Quantum bond vibrations in the dication of acenaphthylene, C₁₂H₈²⁺

In a Su–Schrieffer–Heeger model without Coulomb terms, 10 π electrons in all, each of spin ½, move on 12 carbon atoms, bonded along 1–2–3–4–5–6–7–8–9–10–11–12–3, 1–11, 7–12. The one-electron matrix h has −t on each of the 14 bonds, and each t is the coordinate of its own untruncated oscillator, with the potential (t − 1)²/κ and the quantum ω. In units of an unstrained bond's hopping, κ = 0.4 and ω = 0.2. Enclose the ground energy E, counted from the free oscillators' zero-point energy.

Bounds are rounded outwards (lower ones down, upper ones up), and both terms of a bond's energy are rounded so as to lower it. The tables' gaps come from the printed numbers.

At t = 1, det(x + h) = (x − 1)(x + 1)(x⁵ + x⁴ − 4x³ − 3x² + 3x + 1)(x⁵ − x⁴ − 8x³ + 7x² + 13x − 9). The occupied Hückel levels are −2.471, −1.688, −1.683, −1.000, −0.831, which before rounding give −15.344. A Lewis structure that doubles 1–2, 3–12, 4–5, 6–7, 8–9, at t = 1.4, gives E ≤ −5·2.4 = −12.

At any geometry the electrons' energy is at least −tr|X| − 2μ, with X = h − μ, and tr|X| ≤ tr(A + XA⁻¹X)/2 for every matrix A > 0. That is quadratic in the t's, so H lies above a set of softened harmonic oscillators. For μ = 0 and a diagonal A, each atom adds −A/2. A bond gains −ct², with c the mean of 1/A on its two atoms, and its ground energy is −c/(1 − κc) + (ω/2)(√(1 − κc) − 1).
A = 1.9, as in McClelland's bound, gives E ≥ −12·0.95 − 14(0.6667 + 0.0112) = −20.8906. Better, take A = 1.8 on the eight atoms with two bonds and 2.2 on the four atoms with three bonds:
five bonds of type 2–2: c = 5/9, 1 − κc = 7/9, energy −0.7143 − 0.0119
six bonds of type 2–3: c = 50/99, 1 − κc = 79/99, energy −0.633 − 0.0107
three bonds of type 3–3: c = 5/11, 1 − κc = 9/11, energy −0.5556 − 0.0096
So E ≥ −(8·1.8 + 4·2.2)/2 − 5·0.7262 − 6·0.6437 − 3·0.5652 = −20.7888.

From above, relaxing the bonds to t = 1 + κp, with p the bond order, moves the levels to −2.98, −2.11, −2.04, −1.26, −1.07, at an elastic cost of 1.795. From the unrounded levels, that determinant gives E ≤ −17.130, and mixing in states with one phonon and one electron–hole pair gives E ≤ −17.205 (30 ms). The unrounded levels' HOMO–LUMO gap goes from 0.193 to 0.404. The tables give upper minus lower bound relative to the upper bound's gain over Hückel, here 1.861. The choice A = |X|, with μ at the Fermi level, makes the inequality exact at one geometry. At the relaxed one its diagonal is 1.51, 1.51, 1.93, 1.66, 1.70, 1.64, 1.99, 1.64, 1.70, 1.66, 1.93, 1.81. The first two rows are worked above, and the last bound is a separate certificate with a full matrix A.
A | E ≥ | gap
a number | −20.8906 | 198%
by number of bonds | −20.7888 | 193%
|X| with every t ≈ 1.22 | no bound: the oscillators are unstable | undefined
|X| at the relaxed geometry | no bound: the oscillators are unstable | undefined
optimized (10 ms) | −17.554 | 19%

The optimized A leaves frequencies of 0.52, 0.59, 0.68, 0.68, 0.71, 0.72, 0.74, 0.76, 0.76, 0.79, 0.82, 0.84, 0.85, 0.87 times ω. Against the determinant it loses 0.424, 14% of that in the potential's minimum and 86% in zero-point energy, while the phonon admixture gains 0.075. Uncertified:
bonds | Hückel p | relaxed t | mean t in the lower bound
1–2 | 0.27 | 1.10 | 1.18
1–11, 2–3 | 0.65 | 1.27 | 1.22
3–4, 10–11 | 0.55 | 1.22 | 1.22
3–12, 11–12 | 0.36 | 1.14 | 1.15
4–5, 9–10 | 0.65 | 1.26 | 1.26
5–6, 8–9 | 0.68 | 1.27 | 1.25
6–7, 7–8 | 0.50 | 1.20 | 1.20
7–12 | 0.62 | 1.25 | 1.23

one change | range of relaxed t | E ≥, relaxed A | E ≥, optimized A | E ≤ | gap
ω = 0.03 | as above | unstable | −17.206 | −17.143 | 3.5%
ω = 0.3 | as above | unstable | −17.728 | −17.235 | 26%
ω = 0.5 | as above | unstable | −18.038 | −17.286 | 39%
ω = 1 | as above | unstable | −18.700 | −17.382 | 65%
κ = 0.1 | 1.03 to 1.07 | −15.947 | −15.930 | −15.812 | 25%
κ = 0.2 | 1.05 to 1.14 | −16.526 | −16.484 | −16.277 | 22%
κ = 0.3 | 1.07 to 1.21 | −17.093 | −17.024 | −16.742 | 20%
κ = 1.2 | 1.23 to 1.87 | unstable | −21.698 | −20.905 | 14%
κ = 1.5 | 1.27 to 2.12 | unstable | −23.250 | −22.296 | 14%